The Hartree–Fock weight in methanethiol, from energy moments

Methanethiol, CH₄S, has the SMILES CS, whose order numbers its heavy atoms. The conformer taken has these (x, y, z) in Å and their images under x → −x: C1 (0, −0.23, −0.42), S2 (0, −0.10, 1.36), H on C1 (0.89, 0.21, −0.87), H on C1 (0, −1.30, −0.64), H on S2 (0, 1.23, 1.44). Ĥ is the Coulomb Hamiltonian of 8 electrons (18 more are frozen) in 7 orbitals: 2a″² 9a′² 10a′² 3a″² of Hartree–Fock (RHF) in cc-pVDZ, and the span of their 3 most occupied MP2 natural virtuals. Its rounded integrals define a finite-basis problem, not the continuum one. Energies are in mEh, with totals counted from E(RHF) = −437.725 Eh. The Fock levels are 2a″ −589 (51% on C1), 9a′ −528 (37% on C1), 10a′ −457 (69% on S2), 3a″ −353 (93% on S2), 11a′ 339 (53% on S2), 12a′ 539 and 4a″ 650. Percentages are uncertified weights of orbitals on atoms and, below, of vectors in excitations i → a of the RHF determinant (only the largest are listed).

ψ is the lowest of 254 ¹A′ states (in Cs), with energy E₀. Bound w = |⟨Φ|ψ⟩|², for the RHF determinant Φ, from its Lanczos coefficients a_k (diagonal) and b_k, which encode its energy moments, and a sharp floor under the second level. Bounds are rounded outwards. Widths are taken from the printed bounds; other table entries, intermediate steps and diagnostics use unrounded values.

As exceptions, (V/D)², the share of the variance and the share of the slack come from the printed numbers.

The second ¹A′ level (89% 10a′ → 11a′), rounded down, is β = 487. A verified Cholesky factorization of Ĥ − β plus a rank-one term proves that only ψ lies below it (this step needs the whole matrix, and is not timed below). So w is Φ's whole weight below 487. These are the heaviest excitations in ψ, each with the norm V and mean energy D of its part of ĤΦ, and the first-order weight (V/D)² (all uncertified):
excitation | coupling V | energy D | (V/D)² | weight in ψ
3a″² → 12a′² | 82 | 1123 | 0.0053 | 0.0044
10a′² → 11a′² | 70 | 973 | 0.0052 | 0.0043
10a′ 3a″ → 12a′ 4a″ | 82 | 1465 | 0.0031 | 0.0023
9a′² → 11a′² | 59 | 1216 | 0.0024 | 0.0021
9a′ 10a′ → 11a′ 12a′ | 58 | 1236 | 0.0022 | 0.0021

Their V² make up 52% of the variance, b₁² = 219.08². With a₁ = 0, Cantelli's inequality gives w ≥ 487²/(487² + 219.08²) ≈ 0.831. Next, a₂ = 1463.25, so the Ritz values are 731.625 ∓ √(731.625² + 219.08²) = −32.10 and 1495.35. As E₀ is below the first, averaging (Ĥ − 1495.35)² in Φ gives w ≤ (219.08² + 1495.35²)/1527.45² ≈ 0.979 (Gauss). For the other side, the pivots of the Lanczos matrix minus β start from d₁ = −487, with d₂ = 1463.25 − 487 + 219.08²/487 = 1074.8. Closing the chain with a* = β + b₂²/d₂ = 487 + 371.09²/1074.8 = 615.1 makes β an eigenvalue, with the levels −37.2, 487 and 1628.6 (Gauss–Radau) and the lowest eigenvector (1, −0.1699, 0.0967). No spectrum with these moments has less weight below β (Chebyshev–Markov–Stieltjes), so w ≥ 1/(1 + 0.1699² + 0.0967²) ≈ 0.963.

Repeating this for 7 steps (0.5 ms to find a_k and b_k), the lowest levels also enclose E₀ (Lehmann, Ritz). The last column uses the uncertified w = 0.97531:
k | a_k | b_k | d_k | a* | E₀ ≥ | E₀ ≤ | w ≥ | w ≤ | width/(1 − w)
1 | 0 | 219 | −487 | 388 | −98.6 | 0 | 0.831 | 1 | 6.8
2 | 1463 | 371 | 1075 | 615 | −37.3 | −32.0 | 0.963 | 0.979 | 0.65
3 | 2027 | 838 | 1412 | 984 | −34.35 | −33.56 | 0.9731 | 0.9764 | 0.13
4 | 2296 | 875 | 1311 | 1070 | −33.97 | −33.82 | 0.97483 | 0.97558 | 0.030
5 | 3009 | 1429 | 1938 | 1541 | −33.903 | −33.865 | 0.97519 | 0.97543 | 0.0097
6 | 3088 | 1514 | 1548 | 1969 | −33.890 | −33.877 | 0.975273 | 0.975358 | 0.0034
7 | 3218 | 1224 | 1250 | 1685 | −33.8867 | −33.8833 | 0.975296 | 0.975325 | 0.0012

At k = 3, 67% of the slack is in the lower bound, whose spectrum puts 0.0061 at 487. The true second level has 3.1×10⁻⁵, and the heaviest excited levels have 0.0029 at 1155 (69% 9a′² → 11a′²), 0.0032 at 1474 (25% 10a′ 3a″ → 12a′ 4a″) and 0.0035 at 1615 (58% 10a′² → 4a″²), uncertified. Lowering β to 227 or 70 would leave w ≥ 0.9666 or 0.929. Knowing E₀ = −33.89 would give Eckart's w ≥ 487/520.89 ≈ 0.934, and Gordon's w ≤ 1/(1 + (33.89/219.08)²) ≈ 0.977, and then [0.9733, 0.9756] at k = 2, [0.97500, 0.97536] at k = 3 and [0.975261, 0.975327] at k = 4.

Varying C1–S2 (moving its two sides rigidly), with new orbitals each time:
C1–S2 | b₁ | a₂ | b₂ | β | w ≥ (Cantelli) | w at k = 2 | w later | heaviest excitation
1.50 Å | 219 | 1551 | 364 | 543 | 0.860 | [0.969, 0.982] | [0.9768, 0.9791] at k = 3 | 0.41% 3a″² → 12a′²
1.78 Å | 219 | 1463 | 371 | 487 | 0.831 | [0.963, 0.979] | [0.9731, 0.9764] at k = 3 | 0.44% 3a″² → 12a′²
2.10 Å | 228 | 1312 | 436 | 373 | 0.728 | [0.932, 0.973] | [0.9601, 0.9633] at k = 4 | 1.6% 10a′² → 11a′²

So w falls at each step from 1.50 Å to 2.10 Å.